Ground-state bootstrap of an anharmonic well in a magnetic field

A spinless particle of unit mass and charge moves in ℝ³, with ħ = 1, in a uniform field B = 1 along z. H = ½(p − A)² + V, with A = ½B(−y, x, 0) and
  V = 0.5x⁴ + 0.5y⁴ + z² + z⁴ + 0.5x²y² − 0.5x²z² − 0.5xyz.
Bound the ground energy E₀ on both sides.

Bounds, including those on V and trial energies, are rounded outwards (lower ones down, upper ones up). Widths, growth factors and percentages come from the printed numbers, and keep two significant digits.

Expanded,
  H = 0.5p_x² + 0.5p_y² + 0.5p_z² − 0.5xp_y + 0.5yp_x + 0.5x⁴ + 0.5x²y² − 0.5x²z² + 0.5y⁴ + z⁴ − 0.5xyz + 0.125x² + 0.125y² + z².
Means are averaged over the symmetries (x, y) → (−x, −y); (y, z) → (−y, −z) with complex conjugation. The equations of motion are
  i[H, x] = p_x + 0.5y
  i[H, y] = p_y − 0.5x
  i[H, z] = p_z
  i[H, p_x] = 0.5p_y − 2x³ − xy² + xz² + 0.5yz − 0.25x
  i[H, p_y] = −0.5p_x − x²y − 2y³ + 0.5xz − 0.25y
  i[H, p_z] = x²z − 4z³ + 0.5xy − 2z
and stationarity gives
  O = xy: ⟨xp_y⟩ + ⟨yp_x⟩ − 0.5⟨x²⟩ + 0.5⟨y²⟩ = 0
  O = xp_x: ⟨p_x²⟩ + 0.5⟨xp_y⟩ + 0.5⟨yp_x⟩ − 2⟨x⁴⟩ − ⟨x²y²⟩ + ⟨x²z²⟩ + 0.5⟨xyz⟩ − 0.25⟨x²⟩ = 0
  O = yp_y: ⟨p_y²⟩ − 0.5⟨xp_y⟩ − 0.5⟨yp_x⟩ − ⟨x²y²⟩ − 2⟨y⁴⟩ + 0.5⟨xyz⟩ − 0.25⟨y²⟩ = 0
  O = zp_z: ⟨p_z²⟩ + ⟨x²z²⟩ − 4⟨z⁴⟩ + 0.5⟨xyz⟩ − 2⟨z²⟩ = 0
No operator lowers the ground energy, so ⟨O†[H, O]⟩ ≥ 0:
  O = x − iy: −⟨xp_y⟩ + ⟨yp_x⟩ + 0.5⟨x²⟩ + 0.5⟨y²⟩ + 1 ≥ 0
  O = p_x + ip_y: −0.5⟨p_x²⟩ − 0.5⟨p_y²⟩ + 2⟨x³p_y⟩ − ⟨x²yp_x⟩ + ⟨xy²p_y⟩ − ⟨xz²p_y⟩ − 2⟨y³p_x⟩ + 0.5⟨xzp_x⟩ − 0.5⟨yzp_y⟩ + 0.25⟨xp_y⟩ − 0.25⟨yp_x⟩ + 3.5⟨x²⟩ + 3.5⟨y²⟩ − 0.5⟨z²⟩ + 0.25 ≥ 0
  O = p_x − ip_y: 0.5⟨p_x²⟩ + 0.5⟨p_y²⟩ − 2⟨x³p_y⟩ + ⟨x²yp_x⟩ − ⟨xy²p_y⟩ + ⟨xz²p_y⟩ + 2⟨y³p_x⟩ − 0.5⟨xzp_x⟩ + 0.5⟨yzp_y⟩ − 0.25⟨xp_y⟩ + 0.25⟨yp_x⟩ + 3.5⟨x²⟩ + 3.5⟨y²⟩ − 0.5⟨z²⟩ + 0.25 ≥ 0
  O = p_x − ix: −⟨p_x²⟩ + 0.5⟨xp_y⟩ − 0.5⟨yp_x⟩ − 2⟨x⁴⟩ − ⟨x²y²⟩ + ⟨x²z²⟩ + 0.5⟨xyz⟩ + 2.75⟨x²⟩ + 0.5⟨y²⟩ − 0.5⟨z²⟩ + 0.625 ≥ 0
  O = p_z − iz: −⟨p_z²⟩ + ⟨x²z²⟩ − 4⟨z⁴⟩ + 0.5⟨xyz⟩ − 0.5⟨x²⟩ + 4⟨z²⟩ + 1.5 ≥ 0
Products of x and p are Weyl-ordered.

The lowest Landau level and V ≥ −0.001, which a sum of squares proves, give E₀ ≥ 0.499. With mixed moments, H equals 1.66 + Σ v†Gv, where the positive pivots of G's Gaussian elimination show that it is a sum of squares:
  v = (z², y², x², 1), G = [1, 0, −0.25, −0.19; 0, 0.5, 0.22, −0.3075; −0.25, 0.22, 0.5, −0.2425; −0.19, −0.3075, −0.2425, 0.32], pivots ≈ 1.0, 0.50, 0.34, 0.025
    v†Gv = 0.5x⁴ + 0.44x²y² − 0.5x²z² + 0.5y⁴ + z⁴ − 0.485x² − 0.615y² − 0.38z² + 0.32
  v = (p_z, ixy, iz), G = [0.5, 0.15, −0.83; 0.15, 0.06, −0.25; −0.83, −0.25, 1.38], pivots ≈ 0.50, 0.015, 0.0021
    v†Gv = 0.5p_z² + 0.06x²y² − 0.5xyz + 1.38z² − 0.83
  v = (p_y, ip_x, iy, x), G = [0.5, −0.22, −0.6, −0.25; −0.22, 0.5, 0.25, 0.55; −0.6, 0.25, 0.74, 0.29; −0.25, 0.55, 0.29, 0.61], pivots ≈ 0.50, 0.40, 0.020, 0.0034
    v†Gv = 0.5p_x² + 0.5p_y² − 0.5xp_y + 0.5yp_x + 0.61x² + 0.74y² − 1.15
So E₀ ≥ 1.66.

By themselves, squares O†O with O above weight 2 add nothing, since their leading terms can't cancel. They count in the rows that impose both ⟨O†O⟩ ≥ 0 and ⟨O†[H, O]⟩ ≥ 0. The weights are 1 for x, y and z and 2 for each momentum. The table has the least and greatest ⟨H⟩ that the constraints allow, for all O up to a weight, from exactly checked semidefinite duals. The width between them is relative to E₀ − min V ≈ 2.09.

constraints | free moments | lower | upper | width | seconds
squares only | 21 | 1.70 | none | — | 0.03
both, weight 2 | 19 | 1.70 | 2.85 | 0.55 | 0.05
both, weight 3 | 53 | 2.0850 | 2.130 | 0.022 | 0.2
both, weight 4 | 117 | 2.088396 | 2.08899 | 2.8×10⁻⁴ | 2
both, weight 5 | 238 | 2.08842039 | 2.08842142 | 4.9×10⁻⁷ | 42

A trial state with 24 oscillator states a mode gives E₀ ≤ 2.08842053. With constraints left out at weight 4, each bound's distance from the opposite end of the best interval, [2.08842039, 2.08842053], grows by the factor in brackets:

restriction | lower | upper
momenta appear in no product | 2.075 (×550) | 2.77 (×1200)
no product of two momenta | 2.08826 (×6.5) | 2.08907 (×1.1)
no O above weight 2 mixes variables | 2.0818 (×270) | 2.112 (×41)
⟨O†[H, O]⟩ ≥ 0 only to weight 3, stationarity kept | 2.0850 (×140) | 2.130 (×73)
⟨O†O⟩ only to weight 3 | 2.0855 (×120) | 2.101 (×22)

With ⟨H⟩ at most the trial state's energy, the constraints bound other means, beside uncertified values.

mean of | certified at weight 4 | an optimum with squares only
L = xp_y − yp_x | [0.00075, 0.00088] | 0.0032
x² + y² | [0.67006, 0.67029] | 0.86
x² − y² | [0.01650, 0.01686] | 0.049
(x² + y²)² | [0.83075, 0.83108] | 0.74

The trial states (x + iy)ᵐ exp(−(x² + y²)/4v − z²/0.96) have energies
  m = 0: 0.25/v + 28009/30000 + 0.13v + 3.5v² ≤ 2.115 at v = 0.32
  m = 1: 0.5/v + 13009/30000 + 0.26v + 10.5v² ≤ 3.116 at v = 0.28
At B = 0, weight 4 and a trial state put the ground energy in [2.003071, 2.003100], so the diamagnetic shift is in [0.0853203, 0.0853496]. Keeping the zero-field state adds B²⟨x² + y²⟩/8 ≈ 0.08733, which is 2.3% above the shift's upper bound. In other fields, at weight 4:

B | E₀ | ⟨xp_y − yp_x⟩
0.5 | [2.02473, 2.02546] | [0.0002, 0.0007]
1.5 | [2.19032, 2.19077] | [0.0010, 0.0014]
2 | [2.32519, 2.32553] | [0.0013, 0.0017]